Casimir bounds for spins 1/2 on an offset stack of two triangles

All 6 sites have spin s = 1/2. H = Σ J Sᵢ·Sⱼ over 9 bonds:
J = 3 on 3–4
J = 1 on 1–2, 1–3, 2–3, 2–4, 3–5, 4–5, 4–6, 5–6
Bound E₀, the lowest of its 64 energies, by splitting H into solvable pieces.

Bounds are rounded outwards (lower ones down, upper ones up). Gaps, the slack and its shares come from the printed numbers.

If H is a sum of pieces, E₀ is at least the sum of their lowest eigenvalues. S(A) sums the spins on the sites A, so S(A)² = Σ s(s+1) + 2Σ Sᵢ·Sⱼ. Two such spins of sizes a and b, coupled to c (written a ⊗ b → c), have S(A)·S(B) = [c(c+1) − a(a+1) − b(b+1)]/2. Images are under (1 6)(2 5)(3 4).

Minimizing each bond, E₀ ≥ −8×(1/2)×(1/2 + 1) − 3×(1/2)×(1/2 + 1) = −8.25. That would need S₃·S(1,2,4,5) = −4×0.75 = −3, below its minimum −1.5.

A star is a site with some of its neighbours. A linear program shares the couplings among stars:
  S₃·S(1,2,4) ≥ −(1/2)×(3/2 + 1) = −1.25; likewise S₄·S(3,5,6)
  S₂·S(1,4) ≥ −(1/2)×(1 + 1) = −1; likewise S₅·S(3,6)
  S₃·S₄ ≥ −(1/2)×(1/2 + 1) = −0.75
Pairs in several pieces get their full J: 3×1 = 3 on 3–4 (and pairs equivalent by symmetry). So E₀ ≥ −2×1.25 − 2×1 − 0.75 = −5.25. No weights do better: ⟨Sᵢ·Sⱼ⟩ = −0.75 on 1–2, 3–4, 5–6; −0.25 on 1–3, 2–3, 2–4, 3–5, 4–5, 4–6 obeys all such inequalities at this energy. But it makes S(1,2,3)² = 2.25 + 2×(−0.75 − 2×0.25) = −0.25, below its minimum 0.75.

Adding triangles:
  0.5 S(1,2,3)² ≥ 0.5×(1/2)×(3/2) = 0.375; likewise S(4,5,6)²
  S₃·S(4,5) ≥ −(1/2)×(1 + 1) = −1; likewise S₄·S(2,3)
  S₃·S₄ ≥ −(1/2)×(1/2 + 1) = −0.75
Pairs in several pieces get their full J: 3×1 = 3 on 3–4 (and pairs equivalent by symmetry). Subtract the squares' s(s+1) terms, 3×0.75 = 2.25. So E₀ ≥ 2×0.375 − 2×1 − 0.75 − 2.25 = −4.25. Bicliques such as S(1,4)·S(2,3) gain nothing.

Any state's mean energy bounds E₀ from above. A collinear state with 2, 3, 6 down frustrates 2–3, 4–5 and gives −0.75 − 6×0.25 + 2×0.25 = −1.75. In a coupled state Sᵢ acts as gᵢS(A) (projection theorem), with g = 1 at first. Joining A to B adds the energy K times the product S(A)·S(B), where K = Σ J gᵢgⱼ over the bonds between them:
  S₁ with S₂, 1/2 ⊗ 1/2 → 0: product (0 − 0.75 − 0.75)/2 = −0.75, K = 1, energy −0.75.
  S₅ with S₆, 1/2 ⊗ 1/2 → 0: product (0 − 0.75 − 0.75)/2 = −0.75, K = 1, energy −0.75.
  S₃ with S₄, 1/2 ⊗ 1/2 → 0: product (0 − 0.75 − 0.75)/2 = −0.75, K = 3, energy −2.25.
So E₀ ≤ −2×0.75 − 2.25 = −3.75, with S = 0.

method | certified E₀ | relative gap to −3.89729
9 bonds | ≥ −8.2500 | 112%
+ 32 stars | ≥ −5.2500 | 35%
+ 4 triangles | ≥ −4.2500 | 9.1%
+ 3 bicliques | ≥ −4.2500 | 9.1%
+ mixtures of S(A)², S(B)², S(A)·S(B) (<0.1 s) | ≥ −4.2500 | 9.1%
SDP, ⟨O†O⟩ ≥ 0 for O linear in the spins (9 moments, <0.1 s) | ≥ −5.2501 | 35%
SDP, O quadratic (36 moments, <0.1 s) | ≥ −3.89730 | <0.001%
collinear | ≤ −1.7500 | 55%
coupled | ≤ −3.7500 | 3.8%
diagonalization (blocks ≤ 9, <0.1 s) | −3.89730 to −3.89729 | 0

Uncertified ⟨Sᵢ·Sⱼ⟩, averaged over images, in the ground state (coupled state in brackets): −0.721 (−0.750) on 1–2, −0.152 (0.000) on 1–3, 0.125 (0.000) on 2–3, −0.159 (0.000) on 2–4, −0.695 (−0.750) on 3–4. The last split's slack, −3.89729 + 4.25 = 0.35271, divides among its pieces by how far their means in that state (from unrounded correlations) exceed their minima:
piece | mean | minimum | share with images
S₃·S(4,5) | −0.8536 | −1 | 83%
S₃·S₄ | −0.695 | −0.75 | 16%
0.5 S(1,2,3)² | 0.3773 | 0.375 | 1%

Diagonalization finds S = 0 for the ground state. It puts other total spins, led by 1, above −2.9548, so at least 0.94249 higher.